Error bounds on the occupation of 4a″ in FCCl

FCCl lies in the yz plane, with z pointing from C to Cl and F on the +y side. It has F–C = 1.29 Å, C–Cl = 1.76 Å and ∠FCCl = 107°. Ĥ is the Coulomb Hamiltonian of 14 electrons (18 more are frozen) in 10 orbitals: 9a′² 10a′² 2a″² 11a′² 3a″² 12a′² 13a′² of Hartree–Fock (RHF) in cc-pVDZ, and the 3 virtual combinations closest to the STO-3G space. Its rounded integrals define a finite-basis problem, not the continuum one. Energies are in mEh, with totals counted from E(RHF) = −596.713 Eh. The Fock levels are 9a′ −922 (63% on F), 10a′ −780 (82% on F), 2a″ −754 (88% on F), 11a′ −681 (42% on Cl), 3a″ −504 (92% on Cl), 12a′ −502 (84% on Cl), 13a′ −429 (57% on C), 4a″ 124 (85% on C), 14a′ 312 (59% on C) and 15a′ 536 (68% on C). Percentages are uncertified weights of orbitals on atoms and, below, of vectors in excitations i → a of the RHF determinant (only the largest are listed).

ψ is the lowest of 2528 ¹A′ states (in Cs), and A is the occupation of 4a″, the number of electrons in that orbital. Operators are projected on these states. Enclose ⟨A⟩ in ψ from the means E, a and standard deviations σ, Δ of Ĥ, A in trial states φ: configuration interaction truncated by excitation rank. A sharp floor under the second level may be used. Bounds are rounded outwards. Widths are taken from the printed bounds; other table entries, intermediate steps and diagnostics use unrounded values.

As an exception, ratios quoted in the text come from the printed numbers. Bounds on sin θ are rounded up, and the worst-case cos θ down.

The one-electron matrix of A has the rounded eigenvalues 0 (×9), 1. Filling the unrounded ones from either end with 7 pairs gives A₋ = 0 ≤ A ≤ A₊ = 2. The determinant is an eigenstate of A, with Δ = 0, and its σ² = 320² is 12% 9a′ 2a″ → 4a″ 15a′, 8.8% 9a′² → 15a′² and 7.5% 2a″ 11a′ → 4a″ 15a′. The second ¹A′ level (75% 3a″ → 4a″), rounded down, is β = 222. A verified Cholesky factorization of Ĥ − β plus a rank-one term proves that only ψ lies below it (this step needs the whole matrix, and is not timed below).

Write ψ = φ cos θ + χ sin θ, with χ ⊥ φ. Any admixture of levels above β adds to the spread of φ's energy, so (Temple, Eckart) tan θ ≤ σ/(β − E), which for CISD is 118.1/(222 + 65.3): at worst, sin θ = 0.381 and cos θ = 0.9245. If B ⪰ 0 has mean b in φ, Cauchy–Schwarz gives ⟨B⟩ ≥ ⟨ψ|B|φ⟩²/b ≥ (b cos θ − Δ sin θ)²/b for a positive bracket (Weinhold). Here a = 0.052 and Δ = 0.2883. For B = A the bracket is 0.052×0.9245 − 0.2883×0.381 = −0.062, which adds nothing to A₋. For B = 2 − A the bracket is 1.948×0.9245 − 0.2883×0.381 = 1.691, so ⟨A⟩ ≤ 2 − 1.691²/1.948 ≈ 0.54.

The same steps for each trial state, with the milliseconds taken to find it, give:
φ | dimension | ms | E | σ | a | Δ | sin θ ≤ | lower | upper
RHF | 1 | <0.1 | 0.0 | 320 | 0.000 | 0 | 0.822 | A₋ | 1.36
CISD | 136 | 1 | −65.3 | 118 | 0.052 | 0.288 | 0.381 | A₋ | 0.54
CISDT | 604 | 15 | −68.8 | 64.8 | 0.058 | 0.302 | 0.218 | A₋ | 0.28
CISDTQ | 1528 | 280 | −70.2 | 19.6 | 0.063 | 0.314 | 0.0671 | 0.027 | 0.114
CISDTQ5 | 2268 | 1000 | −70.3 | 4.16 | 0.063 | 0.315 | 0.0143 | 0.054 | 0.073

The width at CISDTQ5 is 30% of 0.0627, the distance from RHF's 0 to the uncertified true 0.0627.

Diagonalization (uncertified) gives E₀ = −70.33 and ⟨A⟩ = 0.0627, and locates the slack. For some of the trial states, the table compares the bound on sin θ that an exact E₀ would allow with the true value, and then shows what the error χ is made of and how much it changes ⟨A⟩:
φ | E − E₀ | Eckart's √((E − E₀)/(β − E₀)) | true sin θ | χ | cosine of χ and (A − a)φ | linear term, sin 2θ ⟨χ, Aφ⟩ | ⟨A⟩ − a
CISD | 5.1 | 0.14 | 0.051 | 61% triples | 0.26 | 0.0077 | 0.011
CISDT | 1.5 | 0.073 | 0.026 | 86% quadruples | 0.23 | 0.0037 | 0.0046
CISDTQ | 0.087 | 0.018 | 0.0048 | 89% 5-fold excitations | 0.061 | 0.00018 | 0.00022
CISDTQ5 | 0.0038 | 0.0037 | 0.00095 | 98% 6-fold excitations | 0.027 | 1.6×10⁻⁵ | 1.8×10⁻⁵

At CISDT, the bound on sin θ is 8.4 times the truth: it allows for an error only 292 above E₀, while the root-mean-square excitation is 2510. For CISDT, (A − a)φ is 90% doubles and χ mainly quadruples, and taking the two as parallel overstates the linear term 4.3-fold.

With CISDTQ5's sin θ ≤ 0.0143, other observables are bounded too:
observable | range | RHF | a | Δ | lower | upper
number of promoted electrons, the total occupation of the orbitals that RHF leaves empty | [0, 6] | 0 | 0.123 | 0.484 | 0.109 | 0.139
quadrupole moment Θ_xx, ½Σq(3x² − r²) over all charges q, about the centre of nuclear charge (in ea₀²) | [−13, 9.8] | 1.7 | 1.31 | 2.64 | 1.23 | 1.39

Varying C–Cl, with new orbitals, CISDTQ5 gives:
C–Cl | β − E | σ | sin θ ≤ | range | a | Δ | lower | upper
1.50 Å | 381 | 2.97 | 0.00780 | [0, 2] | 0.0536 | 0.296 | 0.0490 | 0.0584
1.76 Å | 292 | 4.16 | 0.0143 | [0, 2] | 0.063 | 0.315 | 0.054 | 0.073
2.10 Å | 193 | 5.89 | 0.0306 | [0, 2] | 0.069 | 0.322 | 0.050 | 0.091
2.40 Å | 133 | 5.56 | 0.0420 | [0, 2] | 0.067 | 0.315 | 0.043 | 0.097
2.80 Å | 82 | 5.13 | 0.0625 | [0, 2] | 0.062 | 0.303 | 0.029 | 0.107